Orientation of ⁶³Cu²⁷Al in 500 kV/cm and 3 GW/cm²

Treat ⁶³Cu²⁷Al as a rigid linear rotor with B = 4.685 GHz. A static field of 500 kV/cm acts on its dipole of 0.56 D, and a nonresonant laser of 3 GW/cm², polarized along that field, acts on its polarizability anisotropy of 13 Å³ (B3LYP/def2-TZVPPD). The coupling is 0.5034 GHz per D·kV/cm and 0.3163 GHz per Å³·GW/cm². In units of B, rounded, with constants dropped and nuclear spin ignored,

H = J² − 30.1 cos θ − 2.63 cos²θ,

where θ is the angle between axis and field. The angular momentum J has projection M = 0 on the field. Bound the lowest energy E in this sector, and its ⟨cos θ⟩. All claims are about this model, not about experiment.

Bounds, including derived ones and the tabulated min U and max U, are rounded outwards (lower ones down, upper ones up). Slacks come from the printed numbers.

Put c = cos θ and write the state's θ dependence as f(c). Then H takes f to −(1 − c²)f″ + 2cf′ + (−30.1c − 2.63c²)f. Dropping the derivatives gives E ≥ −32.73, from c = 1. The field-free state f = 1 has ⟨c⟩ = 0 and ⟨c²⟩ = 1/3, so E ≤ −0.87.

For f = exp(∫W dc) the local energy is

U = −30.1c − 2.63c² + 2cW − (1 − c²)(W′ + W²),

and Barta's inequalities put E between its least and greatest values on [−1, 1]. The least is concave in W, so finding a good polynomial W is a convex problem.

W = 3.9 gives U = −15.21 − 22.3c + 12.58c², with minimum −25.093 at c = 0.89.

W = 4.711 − 0.806c gives U ≈ −21.38752 − 13.08387c + 16.49589c² − 7.59413c³ + 0.64964c⁴, with minima −24.9203 at c = 0.77 and −24.9200 at c = 1.

W = 5.0322 − 1.4764c + 0.3579c² gives U ≈ −23.846637 − 5.89232c + 12.482031c² − 12.370673c³ + 5.653713c⁴ − 1.056807c⁵ + 0.128092c⁶, with minima −24.90419 at c = 0.62 and −24.90429 at c = 0.93.

In the table, Ritz's upper bound uses a polynomial f of one degree more than W. Degree 25 gives E ≤ −24.90236498, which is 24.0 below the field-free state's energy. Slack is the distance from min U up to that bound, relative to 24.0. The moments are those of the dual optimum, an uncertified distribution on the lowest points of U.

degree of W | min U | slack | max U | Ritz | ⟨c⟩ | ⟨c²⟩ | time
0 | −25.10 | 0.82% | 20 | −17.6 | 0.880 | 0.775 | 30 ms
1 | −24.921 | 0.078% | 17 | −22.8 | 0.879 | 0.785 | 50 ms
2 | −24.9043 | 0.0081% | 14 | −24.44 | 0.879 | 0.786 | 80 ms
3 | −24.90268 | 0.0013% | 12 | −24.831 | 0.879 | 0.786 | 100 ms
5 | −24.902379 | 5.8×10⁻⁵% | 8 | −24.90189 | 0.879 | 0.786 | 200 ms
7 | −24.9023661 | 4.7×10⁻⁶% | 5 | −24.90236426 | 0.879 | 0.786 | 300 ms

The state of degree 25 has ⟨c⟩ = 0.879 and ⟨c²⟩ = 0.786. Altogether −24.9023661 ≤ E ≤ −24.90236498, or about −116.7 GHz for ⁶³Cu²⁷Al. Barta's lower bound is closer than Ritz's upper one at degree 0, 1, 2, 3 and 5. The constant W = 30.1/2 would make U flat, and the bound exact, if the cos²θ coupling were W² ≈ 227 in place of 2.63.

E is concave in the coupling x = 30.1 of cos θ, with slope −⟨cos θ⟩. Lower bounds on either side (each from its own W), with the Ritz bound at x (rounded up), therefore enclose the slope. W of degree 0 gives E ≥ −16.4 at x = 20.1 and E ≥ −33.98 at 40.1, so (−16.4 + 24.9)/10 ≤ ⟨cos θ⟩ ≤ (−24.9 + 33.98)/10, or 0.850 ≤ ⟨cos θ⟩ ≤ 0.908. W of degree 1 gives E ≥ −22.294 at x = 27.1 and E ≥ −27.565 at 33.1, so (−22.294 + 24.902)/3 ≤ ⟨cos θ⟩ ≤ (−24.902 + 27.565)/3, or 0.869 ≤ ⟨cos θ⟩ ≤ 0.888. W of degree 7 gives E ≥ −24.8760016 at x = 30.07 and E ≥ −24.9287321 at 30.13, so (−24.8760016 + 24.9023649)/0.03 ≤ ⟨cos θ⟩ ≤ (−24.9023649 + 24.9287321)/0.03, or 0.87877 ≤ ⟨cos θ⟩ ≤ 0.87891. The mean dipole of ⁶³Cu²⁷Al along the field is between 0.492111 and 0.492190 D.

Gaps and ratios use the printed bounds unless stated. Intermediate decimals and uncertified values are each rounded from full precision. The final lower bound is the table's at degree 7.